Casimir bounds for Cr₁₁ as a strip of 9 edge-sharing triangles

All 11 sites are Cr³⁺ (s = 3/2). H = Σ J Sᵢ·Sⱼ over 19 bonds (model values, cm⁻¹):
J = 20 on 1–2, 2–3, 3–4, 4–5, 5–6, 6–7, 7–8, 8–9, 9–10, 10–11
J = 6 on 1–3, 2–4, 3–5, 4–6, 5–7, 6–8, 7–9, 8–10, 9–11
Bound E₀, the lowest of its 4,194,304 energies, by splitting H into solvable pieces.

Bounds are rounded outwards (lower ones down, upper ones up). Gaps, the slack and its shares come from the printed numbers.

If H is a sum of pieces, E₀ is at least the sum of their lowest eigenvalues. S(A) sums the spins on the sites A, so S(A)² = Σ s(s+1) + 2Σ Sᵢ·Sⱼ. Two such spins of sizes a and b, coupled to c (written a ⊗ b → c), have S(A)·S(B) = [c(c+1) − a(a+1) − b(b+1)]/2. Images are under (1 11)(2 10)(3 9)(4 8)(5 7).

Minimizing each bond, E₀ ≥ −10×20×(3/2)×(3/2 + 1) − 9×6×(3/2)×(3/2 + 1) = −952.5. That would need S₃·S(1,2,4,5) = −4×3.75 = −15, below its minimum −10.5.

A star is a site with some of its neighbours. A linear program shares the couplings among stars:
  3 S₃·S(1,2,4,5) ≥ −3×(3/2)×(6 + 1) = −31.5; likewise S₉·S(7,8,10,11)
  6 S₄·S(2,3,5,6) ≥ −6×(3/2)×(6 + 1) = −63; likewise S₈·S(6,7,9,10)
  3 S₅·S(3,4,6,7) ≥ −3×(3/2)×(6 + 1) = −31.5; likewise S₇·S(5,6,8,9)
  3 S₁·S(2,3) ≥ −3×(3/2)×(3 + 1) = −18; likewise S₁₁·S(9,10)
  17 S₂·S(1,3) ≥ −17×(3/2)×(3 + 1) = −102; likewise S₁₀·S(9,11)
  11 S₄·S(3,5) ≥ −11×(3/2)×(3 + 1) = −66; likewise S₈·S(7,9)
  17 S₆·S(5,7) ≥ −17×(3/2)×(3 + 1) = −102
Pairs in several pieces get their full J: 17 + 3 = 20 on 1–2, 2–3, 5–6; 2×3 = 6 on 1–3, 3–5, 5–7; 11 + 6 + 3 = 20 on 3–4, 4–5 (and pairs equivalent by symmetry). So E₀ ≥ −2×31.5 − 2×63 − 2×31.5 − 2×18 − 2×102 − 2×66 − 102 = −726. No weights do better: ⟨Sᵢ·Sⱼ⟩ = −3.375 on 1–2, 10–11; −2.625 on 1–3, 2–3, 9–10, 9–11; −2.25 on 2–4, 3–5, 4–6, 5–7, 6–8, 7–9, 8–10; −3 on 3–4, 4–5, 5–6, 6–7, 7–8, 8–9 obeys all such inequalities at this energy. But it makes S(1,2,3)² = 11.25 + 2×(−3.375 − 2×2.625) = −6, below its minimum 0.75.

Adding triangles:
  3 S(1,2,3)² ≥ 3×(1/2)×(3/2) = 2.25; likewise S(9,10,11)²
  8 S₂·S(1,3) ≥ −8×(3/2)×(3 + 1) = −48; likewise S₁₀·S(9,11)
  3 S(2,3,4)² ≥ 3×(1/2)×(3/2) = 2.25; likewise S(8,9,10)²
  3 S(3,4,5)² ≥ 3×(1/2)×(3/2) = 2.25; likewise S(7,8,9)²
  8 S₄·S(3,5) ≥ −8×(3/2)×(3 + 1) = −48; likewise S₈·S(7,9)
  3 S(4,5,6)² ≥ 3×(1/2)×(3/2) = 2.25; likewise S(6,7,8)²
  3 S(5,6,7)² ≥ 3×(1/2)×(3/2) = 2.25
  8 S₆·S(5,7) ≥ −8×(3/2)×(3 + 1) = −48
  6 S₁·S₂ ≥ −6×(3/2)×(3/2 + 1) = −22.5; likewise S₁₀·S₁₁
Pairs in several pieces get their full J: 8 + 2×6 = 20 on 1–2, 2–3, 3–4, 4–5, 5–6 (and pairs equivalent by symmetry). Subtract the squares' s(s+1) terms, 81×3.75 = 303.75. So E₀ ≥ 2×2.25 − 2×48 + 2×2.25 + 2×2.25 − 2×48 + 2×2.25 + 2.25 − 48 − 2×22.5 − 303.75 = −568.5. Bicliques such as S(1,4)·S(2,3) gain nothing.

S(A)², S(B)² and S(A)·S(B) commute, so mixed pieces are solvable too, bonded or not:
  6 S₂·S(1,3,4) + 1.8 S(1,3,4)² is least at 3/2 ⊗ 5/2 → 1: 6×(−5.25) + 1.8×8.75 = −15.75 [2 images]
  3 S(3,6)·S(4,5) + 0.5 S(3,6)² + 3 S(4,5)² is least at 3 ⊗ 2 → 1: 3×(−8) + 0.5×12 + 3×6 = 0 [2 images]
  −3.6 S₁·S(3,4) + 2.7 S(3,4)² is least at 3/2 ⊗ 1 → 5/2: −3.6×1.5 + 2.7×2 = 0 [2 images]
  14 S₂·S(1,3) + 3 S(1,3)² is least at 3/2 ⊗ 3 → 3/2: 14×(−6) + 3×12 = −48 [2 images]
  −S₃·S(5,6) + 0.4 S(5,6)² is least at 3/2 ⊗ 1 → 5/2: −1.5 + 0.4×2 = −0.7 [2 images]
  8 S₄·S(3,5) + 2 S(3,5)² is least at 3/2 ⊗ 3 → 3/2: 8×(−6) + 2×12 = −24 [2 images]
  6 S₅·S(4,6) + 1.5 S(4,6)² is least at 3/2 ⊗ 3 → 3/2: 6×(−6) + 1.5×12 = −18 [2 images]
  10.2 S₆·S(5,7) + 3 S(5,7)² is least at 3/2 ⊗ 2 → 1/2: 10.2×(−4.5) + 3×6 = −27.9
Pairs in several pieces get their full J: 14 + 6 = 20 on 1–2, 2–3; 6 + 3.6 − 3.6 = 6 on 1–3; 3.6 − 3.6 = 0 on 1–4; 8 + 5.4 + 3.6 + 3 = 20 on 3–4; 4 + 3 − 1 = 6 on 3–5; 1 − 1 = 0 on 3–6; 8 + 2×6 = 20 on 4–5; 2×3 = 6 on 4–6; 10.2 + 6 + 3 + 0.8 = 20 on 5–6 (and pairs equivalent by symmetry). Subtract the squares' s(s+1) terms, 69.2×3.75 = 259.5. So E₀ ≥ −2×15.75 − 2×48 − 2×0.7 − 2×24 − 2×18 − 27.9 − 259.5 = −500.3.

Any state's mean energy bounds E₀ from above. A collinear state with 2, 4, 6, 8, 10 down frustrates 1–3, 2–4, 3–5, 4–6, 5–7, 6–8, 7–9, 8–10, 9–11 and gives −10×45 + 9×13.5 = −328.5. In a coupled state Sᵢ acts as gᵢS(A) (projection theorem), with g = 1 at first. Joining A to B adds the energy K times the product S(A)·S(B), where K = Σ J gᵢgⱼ over the bonds between them:
  S₁₀ with S₁₁, 3/2 ⊗ 3/2 → 1: product (2 − 3.75 − 3.75)/2 = −2.75, K = 20, energy −55; g scales by 1/2 and 1/2.
  S₈ with S(10,11), 3/2 ⊗ 1 → 5/2: product (8.75 − 3.75 − 2)/2 = 1.5, K = 6×(1/2) = 3, energy 4.5; g scales by (3.75 + 1.5)/8.75 = 3/5 and 2/5.
  S(8,10,11) with S₉, 5/2 ⊗ 3/2 → 1: product (2 − 8.75 − 3.75)/2 = −5.25, K = 20×(3/5) + 20×(1/5) + 6×(1/5) = 17.2, energy −90.3; g scales by (8.75 − 5.25)/2 = 7/4 and −3/4.
  S₇ with S(8,9,10,11), 3/2 ⊗ 1 → 1/2: product (0.75 − 3.75 − 2)/2 = −2.5, K = 20×(21/20) + 6×(−3/4) = 16.5, energy −41.25; g scales by (3.75 − 2.5)/0.75 = 5/3 and −2/3.
  S₆ with S(7…11), 3/2 ⊗ 1/2 → 1: product (2 − 3.75 − 0.75)/2 = −1.25, K = 20×(5/3) + 6×(−7/10) = 437/15, energy −437/12; g scales by (3.75 − 1.25)/2 = 5/4 and −1/4.
  S₅ with S(6…11), 3/2 ⊗ 1 → 1/2: product (0.75 − 3.75 − 2)/2 = −2.5, K = 20×(5/4) + 6×(−5/12) = 22.5, energy −56.25; g scales by (3.75 − 2.5)/0.75 = 5/3 and −2/3.
  S₄ with S(5…11), 3/2 ⊗ 1/2 → 1: product (2 − 3.75 − 0.75)/2 = −1.25, K = 20×(5/3) + 6×(−5/6) = 85/3, energy −425/12; g scales by (3.75 − 1.25)/2 = 5/4 and −1/4.
  S₃ with S(4…11), 3/2 ⊗ 1 → 1/2: product (0.75 − 3.75 − 2)/2 = −2.5, K = 20×(5/4) + 6×(−5/12) = 22.5, energy −56.25; g scales by (3.75 − 2.5)/0.75 = 5/3 and −2/3.
  S₁ with S(3…11), 3/2 ⊗ 1/2 → 2: product (6 − 3.75 − 0.75)/2 = 0.75, K = 6×(5/3) = 10, energy 7.5; g scales by (3.75 + 0.75)/6 = 3/4 and 1/4.
  S(1,3…11) with S₂, 2 ⊗ 3/2 → 1/2: product (0.75 − 6 − 3.75)/2 = −4.5, K = 20×(3/4) + 20×(5/12) + 6×(−5/24) = 265/12, energy −99.375.
So E₀ ≤ −55 + 4.5 − 90.3 − 41.25 − 437/12 − 2×56.25 − 425/12 + 7.5 − 99.375 < −458.25, with S = 1/2.

method | certified E₀ | relative gap to −480.18
19 bonds | ≥ −952.50 | 98.4%
+ 87 stars | ≥ −726.00 | 51%
+ 9 triangles | ≥ −568.50 | 18%
+ 8 bicliques | ≥ −568.50 | 18%
15 pieces as above | ≥ −500.30 | 4.2%
best mixed pieces found on pairs, ≤ 6 connected sites, stars or bicliques (0.3 s) | ≥ −497.88 | 3.7%
SDP, ⟨O†O⟩ ≥ 0 for O linear in the spins (30 moments, <0.1 s) | ≥ −554.65 | 16%
SDP, O quadratic (820 moments, 0.7 s) | ≥ −485.16 | 1.0%
collinear | ≤ −328.50 | 32%
coupled | ≤ −458.25 | 4.6%
matrix-product state (80 multiplets kept, S = 3/2, 2 s) | ≤ −480.18 | 0

Uncertified ⟨Sᵢ·Sⱼ⟩, averaged over images, in the matrix-product state (coupled state in brackets): −3.22 (−3.06) on 1–2, 1.70 (0.10) on 1–3, −2.43 (−1.46) on 2–3, 1.29 (0.84) on 2–4, −2.90 (−3.14) on 3–4, 1.49 (1.46) on 3–5, −2.66 (−2.35) on 4–5, 1.35 (0.96) on 4–6, −2.77 (−2.60) on 5–6, 1.46 (1.04) on 5–7. The last split's slack, −480.18 + 500.3 = 20.12, divides among its pieces by how far their means in that state (from unrounded correlations) exceed their minima:
piece | mean | minimum | share with images
−3.6 S₁·S(3,4) + 2.7 S(3,4)² | 2.34 | 0 | 23%
6 S₂·S(1,3,4) + 1.8 S(1,3,4)² | −14.07 | −15.75 | 17%
14 S₂·S(1,3) + 3 S(1,3)² | −46.32 | −48 | 17%
10.2 S₆·S(5,7) + 3 S(5,7)² | −25.24 | −27.9 | 13%
3 S(3,6)·S(4,5) + 0.5 S(3,6)² + 3 S(4,5)² | 0.91 | 0 | 9%
−S₃·S(5,6) + 0.4 S(5,6)² | 0.20 | −0.7 | 9%
6 S₅·S(4,6) + 1.5 S(4,6)² | −17.26 | −18 | 7%
8 S₄·S(3,5) + 2 S(3,5)² | −23.52 | −24 | 5%